A one-dimensional cluster A₃BC with contact forces

The real line holds three bosons A of mass 1, one particle B of mass 2 and a fixed centre C. H = Σpᵢ²/2mᵢ + Σgᵢⱼδ(xᵢ − xⱼ) over ten pairs (ħ = 1), where g(AA) = −1, g(AB) = 1, g(AC) = −2 and g(BC) = −2. Is A₃BC stable, and where is the bottom E of its spectrum?

Decimal bounds, including those on the margin of stability, are rounded outwards (lower ones down, upper ones up). Percentages come from the printed bounds.

A pair of reduced mass μ has the cusp exp(−κ|x|), with κ = −μg: κ(AA) = 1 × 1/2 = 1/2, κ(AB) = −1 × 2/3 = −2/3, κ(AC) = 2 × 1 = 2 and κ(BC) = 2 × 2 = 4. So A₂ is bound at −½ × 1/2 × 1 = −1/4, AC is bound at −½ × 2 × 2 = −2 and BC is bound at −½ × 4 × 2 = −4.

Share each particle's kinetic energy equally among its attractive pairs (three for A, one for B), which then have reduced masses μ(AA) = 3/2, μ(AC) = 3 and μ(BC) = 2. Dropping the AB repulsion leaves E ≥ −Σμg²/2 = −97/4 = −24.2500.

Barta: E is at least the least Hψ/ψ of any positive ψ. The product ψ of the ten cusps cancels every δ, and decays in each gap at the rate a = Σκ of the pairs spanning it. With vᵢ = −∂ᵢ ln ψ/mᵢ, the ten orderings up to reflection have
ordering | a | v | Hψ/ψ = −Σ½mv² | probability
AAABC | 7/3, 11/3, 4, 10 | −7/3, −4/3, −1/3, −3, 0 | −38/3 | 0.0536
AAACB | 7/3, 11/3, 4, 2 | −7/3, −4/3, −1/3, 0, 1 | −14/3 | 0.2681
AABAC | 7/3, 11/3, 25/3, 10 | −7/3, −4/3, −7/3, −5/3, 0 | −94/9 | 0.0257
AABCA | 7/3, 11/3, 25/3, 7/3 | −7/3, −4/3, −7/3, 0, 7/3 | −106/9 | 0.1103
AACAB | 7/3, 11/3, 17/3, 2 | −7/3, −4/3, 0, 11/3, 1 | −34/3 | 0.1893
AACBA | 7/3, 11/3, 17/3, 7/3 | −7/3, −4/3, 0, 5/3, 7/3 | −82/9 | 0.1622
ABAAC | 7/3, 17/3, 25/3, 10 | −7/3, −5/3, −8/3, −5/3, 0 | −94/9 | 0.0167
ABACA | 7/3, 17/3, 25/3, 7/3 | −7/3, −5/3, −8/3, 0, 7/3 | −106/9 | 0.0714
ACAAB | 7/3, 25/3, 17/3, 2 | −7/3, 0, 8/3, 11/3, 1 | −14 | 0.0833
BAAAC | 2, 17/3, 25/3, 10 | −1, −11/3, −8/3, −5/3, 0 | −38/3 | 0.0194
The least value, in ACAAB, proves E ≥ −14. The probabilities go as 1/Πa, and averaging with their unrounded values gives E ≤ −697/73 ≤ −9.5479.

The v need not be a gradient. Squaring ∂ᵢ + mᵢvᵢ proves E ≥ −max Σ½mv² whenever the separation speeds of two neighbours, before and after their exchange, add up to at least −2g: 2 for AA, −2 for AB, 4 for AC and 4 for BC. The centre C keeps v = 0. The optimum rounds to this, with v reversed and negated in mirror images.
ordering | v | Σ½mv²
AAABC | −2.22, −1.22, −0.22, −2.64, 0 | 10.2022
AAACB | −3.21, −2.21, −1.21, 0, 1.36 | 10.17575
AABAC | −2.44, −1.44, −2.16, −1.74, 0 | 10.193
AABCA | −2.22, −1.22, −2.12, 0, 2.26 | 10.2566
AACAB | −2.92, −1.92, 0, 2.79, 0.48 | 10.22885
AACBA | −2.5, −1.5, 0, 1.88, 2.19 | 10.18245
ABAAC | −2.59, −1.39, −2.67, −1.67, 0 | 10.24505
ABACA | −2.18, −1.4, −2.5, 0, 2.33 | 10.17565
ACAAB | −2.53, 0, 2.08, 3.08, 0.3 | 10.19685
BAAAC | −0.27, −3.47, −2.47, −1.47, 0 | 10.22425
In AACAB, for instance, AA has 2 × 1 = 2, AC has 1.92 + 2.08 = 4 with ACAAB, CA has 2.79 + 1.21 = 4 with AAACB and AB has −2.31 + 0.31 = −2 with AACBA. Hence E ≥ −10.2566.

For an upper bound, let the rate in a gap depend freely on the two groups that it separates: a = 2.4 for A–A₂BC, 2.1 for B–A₃C, 9.7 for C–A₃B, 4.1 for A₂–ABC, 5.4 for AB–A₂C, 7.9 for AC–A₂B and 5.1 for BC–A₃.
ordering | probability, rounded to sum to 1 | v | Σ½mv² | contacts Σga
AAABC | 0.0447 | −2.4, −1.7, −1, −2.3, 0 | 10.12 | −2.4 − 4.1 + 5.1 − 19.4 = −20.8
AAACB | 0.2067 | −2.4, −1.7, −1, 0, 1.05 | 5.928 | −2.4 − 4.1 − 10.2 − 4.2 = −20.9
AABAC | 0.0289 | −2.4, −1.7, −1.9, −1.8, 0 | 9.555 | −2.4 + 4.1 + 7.9 − 19.4 = −9.8
AABCA | 0.1168 | −2.4, −1.7, −1.9, 0, 2.4 | 10.82 | −2.4 + 4.1 − 15.8 − 4.8 = −18.9
AACAB | 0.1952 | −2.4, −1.7, 0, 3.3, 1.05 | 10.87 | −2.4 − 8.2 − 10.8 + 2.1 = −19.3
AACBA | 0.1708 | −2.4, −1.7, 0, 1.5, 2.4 | 9.455 | −2.4 − 8.2 − 10.8 + 2.4 = −19
ABAAC | 0.0219 | −2.4, −1.5, −2.5, −1.8, 0 | 9.875 | 2.4 + 5.4 − 7.9 − 19.4 = −19.5
ABACA | 0.0886 | −2.4, −1.5, −2.5, 0, 2.4 | 11.14 | 2.4 + 5.4 − 15.8 − 4.8 = −12.8
ACAAB | 0.1013 | −2.4, 0, 2.5, 3.3, 1.05 | 12.55 | −4.8 − 15.8 − 5.4 + 2.1 = −23.9
BAAAC | 0.0251 | −1.05, −3.3, −2.5, −1.8, 0 | 11.29 | 2.1 − 5.4 − 7.9 − 19.4 = −30.6
The unrounded entries give E ≤ −9.7910, and sums of 3, 8 and 24 such functions, with identical particles told apart and then symmetrized, give −9.8434, −9.9156 and −9.9841 (4.3 s).

Against E ≤ −9.9841, relative gaps are 143% for shared kinetic energy, 40% for Barta and 2.2% for the unrounded v, whose bound is −10.2069 (30 ms). Dropping the AB repulsion lowers that to −13.810. Uncertified, the optimum's multipliers (and the trial state) give probability 0.252 (0.221) to AACAB, 0.142 (0.169) to AAACB and 0.211 (0.158) to ACAAB, the trial state's three likeliest orderings, while ⟨δ⟩ is 1.44 (1.38) for AA, 0.62 (0.80) for AB, 2.30 (2.27) for AC and 2.07 (2.30) for BC.

The same bound on the fragments gives thresholds of at least −9.8168 for B + A₃C, at least −6.8219 for A + A₂BC, at least −5.1883 for AB + A₂C, at least −5.1762 for A₂ + ABC, −5 for BC + A₃, at least −2.2500 for AC + A₂B and at least −1.0001 for C + A₃B. So A₃BC is stable, by at least 0.1673, or about 1.7% of |E|.